Closed-form bounds for a C₂₂H₁₆ hydrocarbon with four hexagons in the Hubbard model

The molecule is C₂₂H₁₆, with the SMILES C=C1C=C(C=CC2=CC=CC=C2)C2=CC=CC3=CC=CC1=C32. Its 22 carbons, numbered in that order, have one π orbital each, and the 25 bonds are 1–2–…–12, 13–14–…–22, 2–21, 4–13, 7–12, 13–22 and 17–22. The Hamiltonian is H = −t Σ hᵢⱼ + U Σ nᵢ↑nᵢ↓, where hᵢⱼ = Σσ (c†ᵢσ cⱼσ + h.c.) hops along a bond. Here t = 1 and U = 2, so energies are in units of t.

We bracket E₀, the lowest energy of this finite lattice model with 22 π electrons, from the bond graph and its spectrum. Working figures are rounded, while bounds come from interval arithmetic.

Bounds are rounded outwards (lower ones down, upper ones up), and working figures to the nearest. Gaps and percentages come from the printed bounds, and a percentage after “at least” is rounded down.

The graph is bipartite, with the 11 atoms 1, 3, 5, 7, 9, 11, 13, 15, 17, 19 and 21 on one sublattice and 11 on the other, so by Lieb's theorem the ground state has spin 0. Its adjacency matrix A has no zero eigenvalues, and the eigenvalues are ±x, where y = x² solves y¹¹ − 25y¹⁰ + 265y⁹ − … − 36 = 0. So x = 2.51004, 2.15457, 1.89374, 1.81444, 1.45488, 1.18895, 1.09395, 1 (twice), 0.61181 and 0.27890. Dropping the repulsion gives E₀ ≥ −2Σx ≥ −30.003.

Langer and Mattis's bound splits H − 11 by spin, into two copies of Tσ + 0.5Σsᵢ(nᵢσ − ½), where Tσ is one spin's hopping and sᵢ = 2nᵢ,−σ − 1 = ±1 is conserved. With s the diagonal matrix of those signs, each is at least −½tr√(A² + 0.25 − 0.5(As + sA)). Changing sign on one sublattice reverses only the last term, so by concavity it can be dropped:
E₀ ≥ 11 − tr√(A² + 0.25) ≈ 11 − 2(2.5594 + 2.2118 + 1.9586 + 1.8821 + 1.5384 + 1.2898 + 1.2028 + 2×1.1180 + 0.7901 + 0.5725) = −21.4830, and the certified bound is E₀ ≥ −21.484.

Counting closed walks avoids the eigenvalues. From tr A² = 50, Jensen's inequality gives E₀ ≥ 11 − 22√(25/11 + 0.25) ≥ −23.943. The graph has 25 bonds, 35 two-bond paths, 49 three-bond paths, seven three-armed stars and four 6-cycles, so tr A⁴ = 2×25 + 4×35 = 190 and tr A⁶ = 2×25 + 12×35 + 6×49 + 12×7 + 12×4 = 896. The Gauss rule with these moments of y = x² has nodes at the roots of 140y² − 851y + 725, 1.0247 and 5.0539, with weights 15.1855 and 6.8145. It can only overestimate √(y + 0.25), whose fourth derivative is negative, so E₀ ≥ −21.839, which recovers 86% of the 2.459 that Jensen lost.

For upper bounds, let the two spins fill the negative levels of −A with opposite staggered potentials ±Δ. At Δ = 0.2, with ω = √(x² + Δ²), each eigenvalue ±x contributes −x²/ω to the hopping energy and Δ/ω to the total staggered moment.

x | eigenvalues | ω | x²/ω | Δ/ω
2.51004 | 2 | 2.5180 | 2.5021 | 0.0794
2.15457 | 2 | 2.1638 | 2.1454 | 0.0924
1.89374 | 2 | 1.9043 | 1.8832 | 0.1050
1.81444 | 2 | 1.8254 | 1.8035 | 0.1096
1.45488 | 2 | 1.4686 | 1.4413 | 0.1362
1.18895 | 2 | 1.2057 | 1.1724 | 0.1659
1.09395 | 2 | 1.1121 | 1.0761 | 0.1798
1.00000 | 4 | 1.0198 | 0.9806 | 0.1961
0.61181 | 2 | 0.6437 | 0.5815 | 0.3107
0.27890 | 2 | 0.3432 | 0.2266 | 0.5828

The hopping energy is −29.5866, and the moment per atom is m = 0.19582. Each atom's double occupancy is (1 − mᵢ²)/4, and uneven moments only lower the total, so this spin-density wave's repulsion is at most 11(1 − m²) ≈ 10.5782, and E₀ ≤ −19.008. A self-consistent unrestricted determinant reaches −19.081, with |n↑ − n↓| = 0.63 (1), 0.35 (3), 0.33 (6), 0.26 (5), 0.25 (16), 0.24 (2, 4, 14, 18), 0.23 (20), 0.16 (13, 15, 19, 21), 0.14 (8, 12), 0.13 (10), 0.11 (17, 22) and 0.10 (7, 9, 11) on the atoms in brackets.

The free determinant Φ can also be mixed with Σ(nᵢ↑ − ½)(nᵢ↓ − ½)Φ. Φ's bond orders pᵢⱼ = (sign A)ᵢⱼ are 0.767 (1–2), 0.485 (2–3), 0.393 (2–21), 0.711 (3–4), 0.461 (4–5), 0.419 (4–13), 0.801 (5–6), 0.438 (6–7), 0.598 (7–8), 0.682 (8–9), 0.656 (9–10), 0.641 (13–14), 0.525 (13–22), 0.630 (14–15), 0.706 (15–16), 0.552 (16–17), 0.553 (17–18), 0.525 (17–22), 0.709 (18–19), 0.627 (19–20), 0.650 (20–21) and 0.535 (21–22) up to symmetry. Before rounding, they have Σp⁴ = 3.955 over all pairs and Σp³ = 5.905 over bonds. By Wick's theorem the new state has norm² v = (22 + 2×3.955)/16 = 1.869, and lies (30.003 + 2×5.905)/(4v) = 5.593 above Φ. This two-state mixture has about −19.003 + 2.7965 − √(2.7965² + 4v), and gives E₀ ≤ −20.117.

With the two-state mixture, −21.484 ≤ E₀ ≤ −20.117, a gap of 6.8% of that state's binding energy from separate atoms. A matrix-product state of bond dimension 200 reaches −20.497, so at least 27% of that gap is on the upper side. Redoing the closed-form constructions at other U, with Δ retuned (to 0, the free determinant, for U ≤ 1), gives:

U | E₀ ≥ | ≤ spin-density wave | ≤ two-state mixture | gap to the best of these
0.5 | −27.431 | −27.252 | −27.334 | 0.35%
1 | −25.188 | −24.502 | −24.818 | 1.5%
4 | −16.262 | −11.486 | −11.348 | 42%
8 | −10.533 | −6.107 | 5.504 | 72%
16 | −5.925 | −3.106 | 38.740 | 91%